Four protons and five neutrons in the 0d5/2 shell with a Gaussian force: bounds on the lowest I = 7/2, T = 1/2 level

Four protons and five neutrons occupy one j = 5/2 orbit, a finite basis of 12 states, as in the simplest model of ²⁵Mg on a ¹⁶O core. In MeV,
H = −2 n₀ − 1.27 n₁ − 0.68 n₂ − 0.67 n₃ − 0.35 n₄ − 1.1 n₅,
where n_J counts the pairs of angular momentum J = 0, …, 5 (isospin 1 for even J, 0 for odd). The pair energies come, scaled and rounded, from an attraction ∝ exp(−r²/μ²) that is the same in all partial waves, with μ = 0.5 in units of the oscillator length. Bound E, the lowest of the two levels with total spin I = 7/2 and isospin T = 1/2.

Bounds are rounded outwards (lower ones down, upper ones up). Gaps and percentages come from the printed numbers.

⟨H⟩ depends only on the mean n_J ≥ 0, so minimizing it under any conditions that every state obeys bounds E from below. There are 9·8/2 = 36 pairs, so E ≥ 36·(−2) = −72. Written as a sum over pairs, T² fixes Y = n₀ + n₂ + n₄ at T(T + 1)/2 + 3·9·7/8 = 24. Likewise I² fixes X = 2 n₁ + 6 n₂ + 12 n₃ + 20 n₄ + 30 n₅ at I(I + 1) + 9·7·j(j + 1) = 63/4 + 2205/4 = 567. These sum rules give −44.123, at n₀ = 273/20, n₄ = 207/20 and n₅ = 12.

The square of the rank-k multipole operator (k = 2, …, 5) can't be negative. Recoupled into pairs, it is G_k = 9 + 2 Σ R_k(J) n_J ≥ 0, with R_k(J) = −6(−1)^J{5/2 5/2 J; 5/2 5/2 k} (a 6j symbol). The isovector one (k ≥ 1) is G′_k = 27 + 2 (Σ_(J even) − 3 Σ_(J odd)) R_k(J) n_J ≥ 0. The three holes form pairs too. In a channel of w = 2J + 1 (singlet) or 3(2J + 1) (triplet) states, reordering the operators counts h_J = n_J + w(1 − 2·9/12) ≥ 0 of them, so n₀ ≥ 3/2, n₁ ≥ 3/2, n₂ ≥ 15/2, n₃ ≥ 7/2, n₄ ≥ 27/2 and n₅ ≥ 11/2. The SO(5) quasi-spin Casimir gives n₀ = [(9 − v)(9 − v)/4 + t(t + 1) − 3/4]/6 at seniority v and reduced isospin t. State counting allows (v, t) = (3, 1/2), so n₀ = 3/2.

Of these 16 inequalities the minimum violates ten. Each step imposes the violated one that raises the bound most. Only the closest runners-up are named.
1. Imposing n₀ ≤ 3/2 gives E ≥ −29.803, at n₀ = 3/2, n₂ = 243/14, n₄ = 36/7 and n₅ = 12. In its place, G₅ (which was −19) would give −34.477, G₃ (which was −25) would give −35.937 and G′₁ (which was −49) would give −35.969.
2. G₄ = 9 + (42 n₀ − 6 n₁ − 21 n₂ + 19 n₃ − 7 n₄ + n₅)/21 is −6.5 there. Imposing G₄ ≥ 0 gives E ≥ −26.618, at n₀ = 3/2, n₁ = 13/2, n₂ = 61/14, n₄ = 127/7 and n₅ = 11/2. In its place, n₃ ≥ 7/2 would give −26.813, n₄ ≥ 27/2 would give −27.756 and G′₁ (which was −49) would give −27.936.
3. Imposing n₃ ≥ 7/2 gives E ≥ −26.568, at n₀ = 3/2, n₁ = 1/2, n₂ = 83/7, n₃ = 7/2, n₄ = 149/14 and n₅ = 8. In its place, G′₂ (which was −25) would give −26.584.
4. Imposing n₄ ≥ 27/2 gives E ≥ −25.868, at n₀ = 3/2, n₁ = 27/14, n₂ = 9, n₃ = 7/2, n₄ = 27/2 and n₅ = 46/7. In its place, G′₁ (which was −14) would give −26.049.
Now all 16 hold, and G₄ is no longer tight. The linear program's multipliers give a certificate, in which no term after the first is negative in this sector. Using Σ n_J = 36,
H = −7243/280 + (1797/1400) (3/2 − n₀) + (151/280) h₃ + (49/200) h₄ + (99/175) (Y − 24) + (17/2800) (X − 567) ≥ −7243/280.
Leaving out one group at a time, the linear program falls to −27.794 without seniority and to −26.584 without the hole pairs, and can spare the G′_k, the even-rank G_k or the odd-rank G_k.

Trial states in this sector bound E from above. The best I = 7/2, T = 1/2 vector in 6 determinants (10 ms), with n_J ≈ 1.50, 2.01, 8.78, 3.55, 13.72, 6.44, gives E ≤ −25.785. (A state of greatest G₂ does as well, to three decimals.) The best vector's excess of 0.083 MeV over −25.868 comes from the certificate's terms (multiplier times value in the unrounded state), led by (49/200)·0.222 for h₄ (66%) and (151/280)·0.0525 for h₃ (34%).

For O of the form a†a†a† (T1) or a†a†a (T2), the three-body terms of O†O + OO† ≥ 0 cancel, which leaves 25 matrix conditions on the n_J, of size ≤ 6. Step 4 satisfies them all, so they gain nothing.
conditions | E ≥ | gap | time
sum rules | −44.123 | 1111% | <1 ms
linear program | −25.868 | 5.0% | 2 ms
+ T1 | −25.868 | 5.0% | 20 ms
+ T2 | −25.868 | 5.0% | 40 ms
Gaps to the upper bound are shares of the 1.65 MeV spread of the pair energies. So −25.868 ≤ E ≤ −25.785 MeV.